A one-dimensional cluster ABC with contact forces

The real line holds one particle A of mass 3, one particle B of mass 1 and one particle C of mass 5. H = Σpᵢ²/2mᵢ + Σgᵢⱼδ(xᵢ − xⱼ) over three pairs (ħ = 1), where g(AB) = −1, g(AC) = 0 and g(BC) = −1. Is ABC stable, and where is the bottom E of its spectrum?

Decimal bounds, including those on the margin of stability, are rounded outwards (lower ones down, upper ones up). Percentages come from the printed bounds.

A pair of reduced mass μ has the cusp exp(−κ|x|), with κ = −μg: κ(AB) = 1 × 3/4 = 3/4, κ(AC) = 0 × 15/8 = 0 and κ(BC) = 1 × 5/6 = 5/6. So AB is bound at −½ × 3/4 × 1 = −3/8 and BC is bound at −½ × 5/6 × 1 = −5/12.

Hall–Post: the internal kinetic energy is the sum of the pairs' relative ones with weights (mᵢ + mⱼ)/9, and each weight divides that pair's energy. That gives E ≥ −(3/8)/(4/9) − (5/12)/(2/3) = −47/32 ≥ −1.4688.

Barta: E is at least the least Hψ/ψ of any positive ψ. The product ψ of the three cusps cancels every δ, and decays in each gap at the rate a = Σκ of the pairs spanning it. With vᵢ = −∂ᵢ ln ψ/mᵢ, the three orderings up to reflection have
ordering | a | v | Hψ/ψ = −Σ½mv² | probability
ABC | 3/4, 5/6 | −1/4, −1/12, 1/6 | −3/32 − 1/288 − 5/72 = −1/6 | 1/2
ACB | 3/4, 19/12 | −1/4, −1/6, 19/12 | −3/32 − 5/72 − 361/288 = −17/12 | 5/19
BAC | 19/12, 5/6 | −19/12, 1/4, 1/6 | −361/288 − 3/32 − 5/72 = −17/12 | 9/38
The least value, in ACB and BAC, proves E ≥ −17/12 ≥ −1.4167. The probabilities go as 1/Πa, and averaging gives E ≤ −19/24 ≤ −0.7916.

The v need not be a gradient. Squaring ∂ᵢ + mᵢvᵢ proves E ≥ −max Σ½mv² whenever the separation speeds of two neighbours, before and after their exchange, add up to at least −2g: 2 for AB, 0 for AC and 2 for BC. The optimum rounds to this, with v reversed and negated in mirror images.
ordering | v | Σ½mv²
ABC | −0.62, −0.15, 0.4 | 0.98785
ACB | −0.21, −0.14, 1.31 | 0.9732
BAC | −1.32, 0.21, 0.14 | 0.98635
In ACB, for instance, AC has 0.07 − 0.07 = 0 with CAB and CB has 1.45 + 0.55 = 2 with ABC. Hence E ≥ −0.98785.

For an upper bound, let the rate in a gap depend freely on the two groups that it separates: a = 1.1 for A–BC, 1.4 for B–AC and 1.2 for C–AB.
ordering | probability | v | Σ½mv² | contacts Σga
ABC | 0.3784 | −11/30, −0.1, 0.24 | 0.3507 | −1.1 − 1.2 = −2.3
ACB | 0.3243 | −11/30, −0.06, 1.4 | 1.191 | −1.4
BAC | 0.2973 | −1.4, 1/15, 0.24 | 1.131 | −1.4
The unrounded entries give E ≤ −0.8855, and sums of 3, 8 and 24 such functions give −0.9011, −0.9094 and −0.9110 (0.65 s).

Against E ≤ −0.9110, relative gaps are 61% for Hall–Post, 56% for Barta and 7.8% for the unrounded v, whose bound is −0.9817 (8 ms). Uncertified, the optimum's multipliers (and the trial state) give probability 0.387 (0.348) to ACB, 0.255 (0.340) to ABC and 0.358 (0.312) to BAC, while ⟨δ⟩ is 0.94 (0.87) for AB, 0.49 (0.69) for AC and 1.02 (0.95) for BC.

Thresholds are −5/12 for A + BC, −3/8 for C + AB and 0 for B + AC. So ABC is stable, by at least 0.4943 and at most 0.5651, against A + BC.